# Aronszajn's intermediate Hamiltonians, which keep a few squares of a positive perturbation: one C–O π bond and one Fe–C σ bond of Fe(CO)₆ with its C12–O13 bond stretched to 1.35 Å

Fe(CO)₆, octahedral at the metal, with its C12–O13 bond stretched from 1.15 to 1.35 Å. Bond lengths in Å: Fe–C12 1.84. We keep 4 electrons in 4 localized RHF/6-31G orbitals, and freeze the other 106. Filled in the mean field: 1 = σ(Fe–C12), 2 = π(C12–O13). Empty: 3 = π*(C12–O13), 4 = σ*(Fe–C12). The exchange integrals (pq|pq) listed below are rounded up, to keep the repulsion positive.

H = Σ h_pq E_pq + ½ Σ (pq|rs) (E_pq E_rs − δ_qr E_ps), where E_pq = a†_p↑ a_q↑ + a†_p↓ a_q↓. It is defined by these rounded integrals, in units of 10 millihartree, with h_pq = h_qp and (pq|rs) = (qp|rs) = (rs|pq). Any others are zero.
h11 = −200, h22 = −171, h33 = −155, h44 = −71, h14 = 15, h23 = −7
(11|11) = 63, (11|22) = 33, (11|33) = 49, (11|44) = 38, (22|22) = 59, (22|33) = 48, (22|44) = 20, (33|33) = 55, (33|44) = 28, (44|44) = 55
(12|12) = 2, (13|13) = 7, (14|14) = 6, (23|23) = 15, (24|24) = 1, (34|34) = 1
(11|14) = −7, (11|23) = 11, (22|14) = −4, (22|23) = −12, (33|14) = −7, (33|23) = 3, (44|14) = 5, (44|23) = 5
(12|13) = 3, (12|34) = −1, (13|24) = −1, (13|34) = −2, (14|23) = −2

Proved bounds are rounded outwards, and the gaps between them come from the printed numbers. Means, estimates and other approximate numbers below are rounded one at a time, so a list of them can miss its exact total in the last digit, and one that shows as zero may just be small.

Let E be the lowest energy of 4 electrons in a singlet. The plan is to write H = B + V, where B's spectrum is known and V is positive, and then to keep just enough of V. We use the whole space to decide what to keep. But the proof needs V's action on only a few states, so it also works when there are infinitely many, provided that B has only finitely many levels, and no continuum, below E. Write n1 = E_11, T12 = E_12 + E_21 and so on.

## A trial state

H is small enough to diagonalize numerically, so we use the ground state and its energy to choose a short trial state, allowing up to nine configurations and 30 determinants in all. For an upper bound, mix these configurations, where |2↑↓0⟩ means a†_1↑ a†_1↓ a†_2↑ a†_3↓ acting on the vacuum, and so on:
φ1 = |2200⟩
φ2 = |2020⟩
φ3 = |0220⟩
φ4 = |2↑↓0⟩ − |2↓↑0⟩
φ5 = |0202⟩
φ6 = |↑↓↑↓⟩ − |↑↓↓↑⟩ − |↓↑↑↓⟩ + |↓↑↓↑⟩
φ7 = |0022⟩
φ8 = |↑02↓⟩ − |↓02↑⟩
The determinant |2200⟩ has the energy −2·200 − 2·171 + 63 + 59 + 4·33 − 2·2 = −492. By the Slater–Condon rules, the lower triangle of ⟨φi|H + 492|φj⟩ is
φ1: 0
φ2: 15, 82
φ3: 7, 2, 116
φ4: 0, 30, −6, 94
φ5: 6, 0, 1, 0, 200
φ6: 6, 0, −2, 10, 0, 398
φ7: 0, 6, 1, 0, 15, 6, 260
φ8: 0, −8, 0, −6, 0, −30, 16, 312
Take ψ = 200 φ1 − 39 φ2 − 11 φ3 + 11 φ4 − 6 φ5 − 3 φ6 + φ7 − φ8. Then ⟨ψ|H + 492|ψ⟩ = −149556 and ⟨ψ|ψ⟩ = 41959, so E ≤ −492 − 149556/41959 ≤ −495.56.

## Choosing the solvable part

Taking V to be the whole repulsion would leave a lowest energy of about −751, which is far too low. So put only the repulsion of the density's fluctuation into V. That is ½ Σ (pq|rs) δE_pq δE_rs, with each δE measured from its mean in φ1, and an exact Cholesky factorization shows that it is a sum of squares. What it leaves of H is
−376 − 47 n1 − 25.5 n2 + 13.5 n4 − 5 T14 − 6 T23
Squaring a_p ± a_q and its adjoint bounds each ±T_pq by n_p + n_q, by 4 − n_p − n_q, and so by 2. Use the first if φ1 has fewer than two electrons in p and q, the second if it has more, and otherwise 2. Putting those squares into V too leaves
B = −398 − 47 n1 − 25.5 n2 + 13.5 n4

From here on, measure energies from −492, so that the upper bound from ψ is −3.56. With the occupations written in a row, the lowest of B's 20 singlet levels are
−51 for 2200, −25.5 for 2110, −12 for 2101, −4 for 1210, 0 for 2020, 9.5 for 1201, 13.5 for 2011
Each square that we keep will have rank one, so adding it to B can lift only one level past a given energy. So a tight bound needs a square for each level of B below E. If no level lies between E and the energy of ψ, that is four squares.

## Keeping one square

Since V = H − B is positive, the Cauchy–Schwarz inequality gives V ≥ V|ψ⟩⟨ψ|V/⟨ψ|V|ψ⟩. More generally, for several states u,
V ≥ Σ V|u_j⟩ (S⁻¹)_jk ⟨u_k|V, with S_jk = ⟨u_j|V|u_k⟩,
because the difference is (1 − R)† V (1 − R), for R = Σ |u_j⟩ (S⁻¹)_jk ⟨u_k|V. Call B plus the right-hand side H′. It acts on each u just as H does, so it is best to start with a good trial state.
For the normalized ψ, V has a mean of about 45.0, and Vψ has a length of about 46.5, with 99% of its weight on 2200, leaving out any smaller parts.

The lowest levels of H′ are now about −25.57, −12.00 and −4.00. In its lowest state, the part of V that has been left out has a mean of about 72.35.

## The second square

Let w be the lowest state of H′, normalized, and V′ the part of V that is left out. Adding a state χ to the u raises the energy of w by ⟨χ|V′|w⟩²/⟨χ|V′|χ⟩, but the lowest level can't rise past the present second one. For each new square, we evaluate that formula for every configuration of up to six determinants that the u don't already span. The leading candidates are those in the top three, either by that formula or by their weight in w. Here are the leading candidates out of 20 configurations, with computed values.

|2200⟩: weight 0.006 in w, raises its energy by 1.06, new lowest level −25.28
|2↑↓0⟩ − |2↓↑0⟩: weight 0.994 in w, raises its energy by 72.33, new lowest level −12.00
|2020⟩: weight 0.000 in w, raises its energy by 4.95, new lowest level −24.46
|0220⟩: weight 0.000 in w, raises its energy by 0.29, new lowest level −25.43

Take χ1 = |2↑↓0⟩ − |2↓↑0⟩. For the normalized χ1, V has a mean of about 72.5, and Vχ1 has a length of about 76.1, with 91% of its weight on 2110 and 7.8% on 2020, leaving out any smaller parts.

The lowest levels of H′ are now about −12.00, −4.00 and −3.68. In its lowest state, the part of V that has been left out has a mean of about 80.00.

## The third square

|2200⟩: weight 0.000 in w, raises its energy by 0.00, new lowest level −12.00
|2↑0↓⟩ − |2↓0↑⟩: weight 1.000 in w, raises its energy by 80.00, new lowest level −4.00
|2020⟩: weight 0.000 in w, raises its energy by 0.00, new lowest level −12.00
|20↑↓⟩ − |20↓↑⟩: weight 0.000 in w, raises its energy by 2.74, new lowest level −11.48
|0↑2↓⟩ − |0↓2↑⟩: weight 0.000 in w, raises its energy by 0.70, new lowest level −11.61

Take χ2 = |2↑0↓⟩ − |2↓0↑⟩. For the normalized χ2, V has a mean of about 80.0, and Vχ2 has a length of about 82.7, with 94% of its weight on 2101 and 4.2% on 2011, leaving out any smaller parts.

The lowest levels of H′ are now about −4.00, −3.68 and −2.83. In its lowest state, the part of V that has been left out has a mean of about 58.97.

## The fourth square

|20↑↓⟩ − |20↓↑⟩: weight 0.000 in w, raises its energy by 0.00, new lowest level −4.00
|↑2↓0⟩ − |↓2↑0⟩: weight 1.000 in w, raises its energy by 58.97, new lowest level −3.68
|↑↓20⟩ − |↓↑20⟩: weight 0.000 in w, raises its energy by 2.36, new lowest level −3.68
|↑↓02⟩ − |↓↑02⟩: weight 0.000 in w, raises its energy by 0.00, new lowest level −4.00
|02↑↓⟩ − |02↓↑⟩: weight 0.000 in w, raises its energy by 0.06, new lowest level −3.98

Take χ3 = |↑2↓0⟩ − |↓2↑0⟩. For the normalized χ3, V has a mean of about 59.0, and Vχ3 has a length of about 60.1, with 96% of its weight on 1210 and 3.4% on 1120, leaving out any smaller parts.

The lowest levels of H′ are now about −3.68, −2.83 and 9.49. In its lowest state, the part of V that has been left out has a mean of about 0.58.
The lowest level is now within about 12% of the upper bound, which is our rule for stopping.

## Proving the bound

Completing squares in two different orders shows that the number of levels of H′ below L is the number of levels of B below L, less the number of negative eigenvalues of the Weinstein–Aronszajn matrix
W_jk = S_jk + ⟨u_j|V (B − L)⁻¹ V|u_k⟩.
Take L = −3.69, which has four levels of B below it. With the states as written, and not normalized, the lower triangle of W is about
ψ: −318
χ1: −19.6, −89.2
χ2: 0, 0, −1348
χ3: 0, 0, 400, −22331
Gaussian elimination in exact arithmetic, on the unrounded matrix, gives pivots of about −318, −88, −1348 and −22212, of which four are negative. So H′ has no level below L, and E ≥ −492 − 3.69 = −495.69.

## Result

So −495.69 ≤ E ≤ −495.56 is proved for this Hamiltonian. The window is 0.13 wide (about 1.3 millihartree), against the 3.56 by which the upper bound lies below the mean-field determinant. Diagonalizing in floating point gives E ≈ −495.59, which isn't part of the proof.

# The same method for 4 electrons in 4 orbitals of Fe(CO)₆ with its C12–O13 bond stretched to 1.95 Å

Fe(CO)₆, octahedral at the metal, with its C12–O13 bond stretched from 1.15 to 1.95 Å. Bond lengths in Å: Fe–C12 1.84. We keep 4 electrons in 4 localized RHF/6-31G orbitals, and freeze the other 106. Filled in the mean field: 1 = s(C12), 2 = p(O13). Empty: 3 = p(C12), 4 = σ*(Fe–C12). The exchange integrals (pq|pq) listed below are rounded up, to keep the repulsion positive.

H = Σ h_pq E_pq + ½ Σ (pq|rs) (E_pq E_rs − δ_qr E_ps), where E_pq = a†_p↑ a_q↑ + a†_p↓ a_q↓. It is defined by these rounded integrals, in units of 10 millihartree, with h_pq = h_qp and (pq|rs) = (qp|rs) = (rs|pq). Any others are zero.
h11 = −181, h22 = −166, h33 = −133, h44 = −63, h14 = 3, h23 = 3
(11|11) = 53, (11|22) = 28, (11|33) = 54, (11|44) = 33, (22|22) = 74, (22|33) = 27, (22|44) = 16, (33|33) = 60, (33|44) = 32, (44|44) = 75
(12|12) = 1, (13|13) = 11, (14|14) = 3, (23|23) = 3, (34|34) = 1
(11|14) = −4, (11|23) = 4, (22|14) = 1, (22|23) = −8, (33|14) = −5, (33|23) = 4, (44|14) = 4, (44|23) = 2
(12|13) = 2, (13|34) = −2, (14|23) = −1

Let E be the lowest energy of 4 electrons in a singlet.

## A trial state

H is small enough to diagonalize numerically, so we use the ground state and its energy to choose a short trial state, allowing up to nine configurations and 30 determinants in all. For an upper bound, mix these configurations, where |2↑↓0⟩ means a†_1↑ a†_1↓ a†_2↑ a†_3↓ acting on the vacuum, and so on:
φ1 = |2200⟩
φ2 = |0220⟩
φ3 = |2↑↓0⟩ − |2↓↑0⟩
φ4 = |↑20↓⟩ − |↓20↑⟩
φ5 = |0202⟩
φ6 = |2020⟩
The determinant |2200⟩ has the energy −2·181 − 2·166 + 53 + 74 + 4·28 − 2·1 = −457. By the Slater–Condon rules, the lower triangle of ⟨φi|H + 457|φj⟩ is
φ1: 0
φ2: 11, 95
φ3: 2, −4, 62
φ4: 2, −4, −4, 156
φ5: 3, 1, 0, 18, 212
φ6: 3, 1, 26, 0, 0, 136
Take ψ = 200 φ1 − 23 φ2 − 7 φ3 − 3 φ4 − 2 φ5 − 3 φ6. Then ⟨ψ|H + 457|ψ⟩ = −58901 and ⟨ψ|ψ⟩ = 40658, so E ≤ −457 − 58901/40658 ≤ −458.44.

## Choosing the solvable part

Taking V to be the whole repulsion would leave a lowest energy of about −695, which is far too low. So put only the repulsion of the density's fluctuation into V. That is ½ Σ (pq|rs) δE_pq δE_rs, with each δE measured from its mean in φ1, and an exact Cholesky factorization shows that it is a sum of squares. What it leaves of H is
−366 − 53 n1 − n2 − 8.5 n3 − 4.5 n4 − 2 T14 − 4 T23
Squaring a_p ± a_q and its adjoint bounds each ±T_pq by n_p + n_q, by 4 − n_p − n_q, and so by 2. Use the first if φ1 has fewer than two electrons in p and q, the second if it has more, and otherwise 2. Putting those squares into V too leaves
B = −378 − 53 n1 − n2 − 8.5 n3 − 4.5 n4

From here on, measure energies from −457, so that the upper bound from ψ is −1.44. With the occupations written in a row, the lowest of B's 20 singlet levels are
−44 for 2020, −40 for 2011, −36.5 for 2110, −36 for 2002, −32.5 for 2101, −29 for 2200, 4.5 for 1021, 8 for 1120, 8.5 for 1012
Each square that we keep will have rank one, so adding it to B can lift only one level past a given energy. So a tight bound needs a square for each level of B below E. If no level lies between E and the energy of ψ, that is six squares.

## Keeping one square

For the normalized ψ, V has a mean of about 26.4, and Vψ has a length of about 28.4, with 93% of its weight on 2200 and 6.2% on 0220, leaving out any smaller parts.

The lowest levels of H′ are now about −43.99, −40.00 and −36.47. In its lowest state, the part of V that has been left out has a mean of about 179.97.

## The second square

Here are the leading candidates out of 20 configurations, with computed values.

|2200⟩: weight 0.000 in w, raises its energy by 20.78, new lowest level −40.28
|2↑↓0⟩ − |2↓↑0⟩: weight 0.000 in w, raises its energy by 4.94, new lowest level −43.53
|2020⟩: weight 1.000 in w, raises its energy by 179.97, new lowest level −40.00

Take χ1 = |2020⟩. For the normalized χ1, V has a mean of about 180.0, and Vχ1 has a length of about 181.4, with 98% of its weight on 2020, leaving out any smaller parts.

The lowest levels of H′ are now about −40.00, −36.56 and −36.00. In its lowest state, the part of V that has been left out has a mean of about 185.00.

## The third square

|2200⟩: weight 0.000 in w, raises its energy by 0.00, new lowest level −40.00
|2↑↓0⟩ − |2↓↑0⟩: weight 0.000 in w, raises its energy by 0.00, new lowest level −40.00
|2↑0↓⟩ − |2↓0↑⟩: weight 0.000 in w, raises its energy by 1.42, new lowest level −39.89
|20↑↓⟩ − |20↓↑⟩: weight 1.000 in w, raises its energy by 185.00, new lowest level −36.56
|0↑2↓⟩ − |0↓2↑⟩: weight 0.000 in w, raises its energy by 0.04, new lowest level −39.98

Take χ2 = |20↑↓⟩ − |20↓↑⟩. For the normalized χ2, V has a mean of about 185.0, and Vχ2 has a length of about 185.4, with 99.6% of its weight on 2011, leaving out any smaller parts.

The lowest levels of H′ are now about −36.56, −36.00 and −32.53. In its lowest state, the part of V that has been left out has a mean of about 64.90.

## The fourth square

|2200⟩: weight 0.003 in w, raises its energy by 14.35, new lowest level −36.00
|2↑↓0⟩ − |2↓↑0⟩: weight 0.986 in w, raises its energy by 64.88, new lowest level −36.00
|2002⟩: weight 0.000 in w, raises its energy by 0.01, new lowest level −36.56
|↑↓↑↓⟩ − |↑↓↓↑⟩ − |↓↑↑↓⟩ + |↓↑↓↑⟩: weight 0.000 in w, raises its energy by 0.28, new lowest level −36.46

Take χ3 = |2↑↓0⟩ − |2↓↑0⟩. For the normalized χ3, V has a mean of about 67.5, and Vχ3 has a length of about 70.4, with 92% of its weight on 2110 and 6.8% on 2020, leaving out any smaller parts.

The lowest levels of H′ are now about −36.00, −32.53 and −1.67. In its lowest state, the part of V that has been left out has a mean of about 258.98.

## The fifth square

|2200⟩: weight 0.000 in w, raises its energy by 0.00, new lowest level −36.00
|2002⟩: weight 1.000 in w, raises its energy by 258.98, new lowest level −32.53
|↑02↓⟩ − |↓02↑⟩: weight 0.000 in w, raises its energy by 0.04, new lowest level −35.99
|0↑↓2⟩ − |0↓↑2⟩: weight 0.000 in w, raises its energy by 0.05, new lowest level −35.98
|0022⟩: weight 0.000 in w, raises its energy by 0.44, new lowest level −35.89

Take χ4 = |2002⟩. For the normalized χ4, V has a mean of about 259.0, and Vχ4 has a length of about 259.3, with 99.8% of its weight on 2002, leaving out any smaller parts.

The lowest levels of H′ are now about −32.53, −1.67 and 4.18. In its lowest state, the part of V that has been left out has a mean of about 84.52.

## The sixth square

|2200⟩: weight 0.000 in w, raises its energy by 0.00, new lowest level −32.53
|2↑0↓⟩ − |2↓0↑⟩: weight 0.996 in w, raises its energy by 84.52, new lowest level −1.67
|↑↓02⟩ − |↓↑02⟩: weight 0.000 in w, raises its energy by 0.10, new lowest level −32.51
|↑0↓2⟩ − |↓0↑2⟩: weight 0.000 in w, raises its energy by 0.00, new lowest level −32.53
|0↑2↓⟩ − |0↓2↑⟩: weight 0.000 in w, raises its energy by 1.29, new lowest level −31.91

Take χ5 = |2↑0↓⟩ − |2↓0↑⟩. For the normalized χ5, V has a mean of about 85.5, and Vχ5 has a length of about 87.0, with 96% of its weight on 2101, 1.6% on 2011 and 1.6% on 0121, leaving out any smaller parts.

The lowest levels of H′ are now about −1.67, 4.18 and 7.95. In its lowest state, the part of V that has been left out has a mean of about 1.56.

## The seventh square

|2200⟩: weight 0.969 in w, raises its energy by 0.00, new lowest level −1.67
|↑↓↑↓⟩ − |↑↓↓↑⟩ − |↓↑↑↓⟩ + |↓↑↓↑⟩: weight 0.003 in w, raises its energy by 0.16, new lowest level −1.65
2|↑↑↓↓⟩ − |↑↓↑↓⟩ − |↑↓↓↑⟩ − |↓↑↑↓⟩ − |↓↑↓↑⟩ + 2|↓↓↑↑⟩: weight 0.013 in w, raises its energy by 1.10, new lowest level −1.54
|↑02↓⟩ − |↓02↑⟩: weight 0.001 in w, raises its energy by 0.12, new lowest level −1.67
|0220⟩: weight 0.013 in w, raises its energy by 0.00, new lowest level −1.67

Take χ6 = 2|↑↑↓↓⟩ − |↑↓↑↓⟩ − |↑↓↓↑⟩ − |↓↑↑↓⟩ − |↓↑↓↑⟩ + 2|↓↓↑↑⟩. For the normalized χ6, V has a mean of about 98.5, and Vχ6 has a length of about 99.7, with 98% of its weight on 1111 and 1.8% on 1021, leaving out any smaller parts.

The lowest levels of H′ are now about −1.54, 4.34 and 7.95. In its lowest state, the part of V that has been left out has a mean of about 1.04.
The lowest level is now within about 12% of the upper bound, which is our rule for stopping.

## Proving the bound

Take L = −1.55, which has six levels of B below it. With the states as written, and not normalized, the lower triangle of W is about
ψ: 4649
χ1: 37.1, −566
χ2: 0, 0, −1417
χ3: 231, −128, 0, −134
χ4: 56.7, −16.1, 0, −1.74, −1685
χ5: 0, 0, −146, 0, 0, −301
χ6: −7234, −114, 0, −124, 21.2, 0, 10149
Gaussian elimination in exact arithmetic, on the unrounded matrix, gives pivots of about 4649, −566, −1417, −116, −1685, −285 and −562, of which six are negative. So H′ has no level below L, and E ≥ −457 − 1.55 = −458.55.

## Result

So −458.55 ≤ E ≤ −458.44 is proved for this Hamiltonian. The window is 0.11 wide (about 1.1 millihartree), against the 1.44 by which the upper bound lies below the mean-field determinant. Diagonalizing in floating point gives E ≈ −458.48, which isn't part of the proof.

# The same method for 4 electrons in 4 orbitals of Fe(CO)₆ with its C12–O13 bond stretched to 2.85 Å

Fe(CO)₆, octahedral at the metal, with its C12–O13 bond stretched from 1.15 to 2.85 Å. Bond lengths in Å: Fe–C12 1.84. We keep 4 electrons in 4 localized RHF/6-31G orbitals, and freeze the other 106. Filled in the mean field: 1 = s(C12), 2 = p(O13). Empty: 3 = p(C12), 4 = σ*(Fe–C12). The exchange integrals (pq|pq) listed below are rounded up, to keep the repulsion positive.

H = Σ h_pq E_pq + ½ Σ (pq|rs) (E_pq E_rs − δ_qr E_ps), where E_pq = a†_p↑ a_q↑ + a†_p↓ a_q↓. It is defined by these rounded integrals, in units of 10 millihartree, with h_pq = h_qp and (pq|rs) = (qp|rs) = (rs|pq). Any others are zero.
h11 = −156, h22 = −172, h33 = −115, h44 = −47, h14 = −6, h23 = 1
(11|11) = 58, (11|22) = 21, (11|33) = 54, (11|44) = 29, (22|22) = 80, (22|33) = 18, (22|44) = 12, (33|33) = 61, (33|44) = 34, (44|44) = 71
(13|13) = 11, (14|14) = 2, (23|23) = 1, (34|34) = 1
(11|14) = 3, (22|14) = 2, (22|23) = −1, (44|14) = −4
(13|34) = −1

Let E be the lowest energy of 4 electrons in a singlet.

## A trial state

H is small enough to diagonalize numerically, so we use the ground state and its energy to choose a short trial state, allowing up to nine configurations and 30 determinants in all. For an upper bound, mix these configurations, where |↑20↓⟩ means a†_1↑ a†_2↑ a†_2↓ a†_4↓ acting on the vacuum, and so on:
φ1 = |2200⟩
φ2 = |0220⟩
φ3 = |↑20↓⟩ − |↓20↑⟩
The determinant |2200⟩ has the energy −2·156 − 2·172 + 58 + 80 + 4·21 = −434. By the Slater–Condon rules, the lower triangle of ⟨φi|H + 434|φj⟩ is
φ1: 0
φ2: 11, 71
φ3: 2, −2, 128
Take ψ = 50 φ1 − 8 φ2 − φ3. Then ⟨ψ|H + 434|ψ⟩ = −4360 and ⟨ψ|ψ⟩ = 2566, so E ≤ −434 − 4360/2566 ≤ −435.69.

## Choosing the solvable part

Taking V to be the whole repulsion would leave a lowest energy of about −657, which is far too low. So put only the repulsion of the density's fluctuation into V. That is ½ Σ (pq|rs) δE_pq δE_rs, with each δE measured from its mean in φ1, and an exact Cholesky factorization shows that it is a sum of squares. What it leaves of H is
−360 − 33.5 n1 − 10.5 n2 − 8 n3 − 2 n4 + 5 T14 − 0.5 T23
Squaring a_p ± a_q and its adjoint bounds each ±T_pq by n_p + n_q, by 4 − n_p − n_q, and so by 2. Use the first if φ1 has fewer than two electrons in p and q, the second if it has more, and otherwise 2. Putting those squares into V too leaves
B = −371 − 33.5 n1 − 10.5 n2 − 8 n3 − 2 n4

From here on, measure energies from −434, so that the upper bound from ψ is −1.69. With the occupations written in a row, the lowest of B's 20 singlet levels are
−25 for 2200, −22.5 for 2110, −20 for 2020, −16.5 for 2101, −14 for 2011, −8 for 2002, 0.5 for 1210, 3 for 1120, 6.5 for 1201
Each square that we keep will have rank one, so adding it to B can lift only one level past a given energy. So a tight bound needs a square for each level of B below E. If no level lies between E and the energy of ψ, that is six squares.

## Keeping one square

For the normalized ψ, V has a mean of about 22.0, and Vψ has a length of about 23.3, with 96% of its weight on 2200 and 2.6% on 0220, leaving out any smaller parts.

The lowest levels of H′ are now about −22.50, −20.01 and −16.50. In its lowest state, the part of V that has been left out has a mean of about 73.50.

## The second square

Here are the leading candidates out of 20 configurations, with computed values.

|2200⟩: weight 0.000 in w, raises its energy by 0.00, new lowest level −22.50
|2↑↓0⟩ − |2↓↑0⟩: weight 1.000 in w, raises its energy by 73.50, new lowest level −20.01
|2↑0↓⟩ − |2↓0↑⟩: weight 0.000 in w, raises its energy by 0.00, new lowest level −22.50
|↑↓↑↓⟩ − |↑↓↓↑⟩ − |↓↑↑↓⟩ + |↓↑↓↑⟩: weight 0.000 in w, raises its energy by 0.02, new lowest level −22.49
|0↑↓2⟩ − |0↓↑2⟩: weight 0.000 in w, raises its energy by 0.02, new lowest level −22.49

Take χ1 = |2↑↓0⟩ − |2↓↑0⟩. For the normalized χ1, V has a mean of about 73.5, and Vχ1 has a length of about 73.6, with 99.9% of its weight on 2110, leaving out any smaller parts.

The lowest levels of H′ are now about −20.01, −16.50 and −14.00. In its lowest state, the part of V that has been left out has a mean of about 224.17.

## The third square

|2200⟩: weight 0.003 in w, raises its energy by 0.01, new lowest level −20.01
|2020⟩: weight 0.997 in w, raises its energy by 224.17, new lowest level −16.50
|↑02↓⟩ − |↓02↑⟩: weight 0.000 in w, raises its energy by 0.03, new lowest level −20.01
|0220⟩: weight 0.000 in w, raises its energy by 0.01, new lowest level −20.01
|0022⟩: weight 0.000 in w, raises its energy by 0.01, new lowest level −20.01

Take χ2 = |2020⟩. For the normalized χ2, V has a mean of about 225.0, and Vχ2 has a length of about 225.0, with 99.97% of its weight on 2020, leaving out any smaller parts.

The lowest levels of H′ are now about −16.50, −14.00 and −8.00. In its lowest state, the part of V that has been left out has a mean of about 87.50.

## The fourth square

|2200⟩: weight 0.000 in w, raises its energy by 0.00, new lowest level −16.50
|2↑0↓⟩ − |2↓0↑⟩: weight 1.000 in w, raises its energy by 87.50, new lowest level −14.00
|20↑↓⟩ − |20↓↑⟩: weight 0.000 in w, raises its energy by 0.00, new lowest level −16.50
|↑↓02⟩ − |↓↑02⟩: weight 0.000 in w, raises its energy by 0.15, new lowest level −16.48
|0↑2↓⟩ − |0↓2↑⟩: weight 0.000 in w, raises its energy by 0.96, new lowest level −16.22

Take χ3 = |2↑0↓⟩ − |2↓0↑⟩. For the normalized χ3, V has a mean of about 87.5, and Vχ3 has a length of about 88.3, with 98% of its weight on 2101 and 1.6% on 0121, leaving out any smaller parts.

The lowest levels of H′ are now about −14.00, −8.00 and −1.83. In its lowest state, the part of V that has been left out has a mean of about 219.96.

## The fifth square

|2200⟩: weight 0.000 in w, raises its energy by 0.00, new lowest level −14.00
|20↑↓⟩ − |20↓↑⟩: weight 1.000 in w, raises its energy by 219.96, new lowest level −8.00
|↑0↓2⟩ − |↓0↑2⟩: weight 0.000 in w, raises its energy by 0.08, new lowest level −13.99
|0↑2↓⟩ − |0↓2↑⟩: weight 0.000 in w, raises its energy by 0.00, new lowest level −14.00

Take χ4 = |20↑↓⟩ − |20↓↑⟩. For the normalized χ4, V has a mean of about 220.0, and Vχ4 has a length of about 220.1, with 99.9% of its weight on 2011, leaving out any smaller parts.

The lowest levels of H′ are now about −8.00, −1.83 and 0.50. In its lowest state, the part of V that has been left out has a mean of about 276.99.

## The sixth square

|2200⟩: weight 0.000 in w, raises its energy by 0.00, new lowest level −8.00
|2002⟩: weight 1.000 in w, raises its energy by 276.99, new lowest level −1.83
|↑2↓0⟩ − |↓2↑0⟩: weight 0.000 in w, raises its energy by 0.00, new lowest level −8.00
|↑02↓⟩ − |↓02↑⟩: weight 0.000 in w, raises its energy by 0.01, new lowest level −8.00
|0022⟩: weight 0.000 in w, raises its energy by 0.36, new lowest level −7.95

Take χ5 = |2002⟩. For the normalized χ5, V has a mean of about 277.0, and Vχ5 has a length of about 277.2, with 99.8% of its weight on 2002, leaving out any smaller parts.

The lowest levels of H′ are now about −1.83, 0.50 and 3.00. In its lowest state, the part of V that has been left out has a mean of about 0.50.
The lowest level is now within about 12% of the upper bound, which is our rule for stopping.

## Proving the bound

Take L = −1.83, which has six levels of B below it. With the states as written, and not normalized, the lower triangle of W is about
ψ: −153.3
χ1: −5.504, −375.4
χ2: −618.9, −29.88, −2561
χ3: 0, 0, 0, −858.9
χ4: 0, 0, 0, −46.08, −7512
χ5: −2.902, −0.1101, −56.09, 0, 0, −12156
Gaussian elimination in exact arithmetic, on the unrounded matrix, gives pivots of about −153, −375, −62, −859, −7509 and −12124, of which six are negative. So H′ has no level below L, and E ≥ −434 − 1.83 = −435.83.

## Result

So −435.83 ≤ E ≤ −435.69 is proved for this Hamiltonian. The window is 0.14 wide (about 1.4 millihartree), against the 1.69 by which the upper bound lies below the mean-field determinant. Diagonalizing in floating point gives E ≈ −435.73, which isn't part of the proof.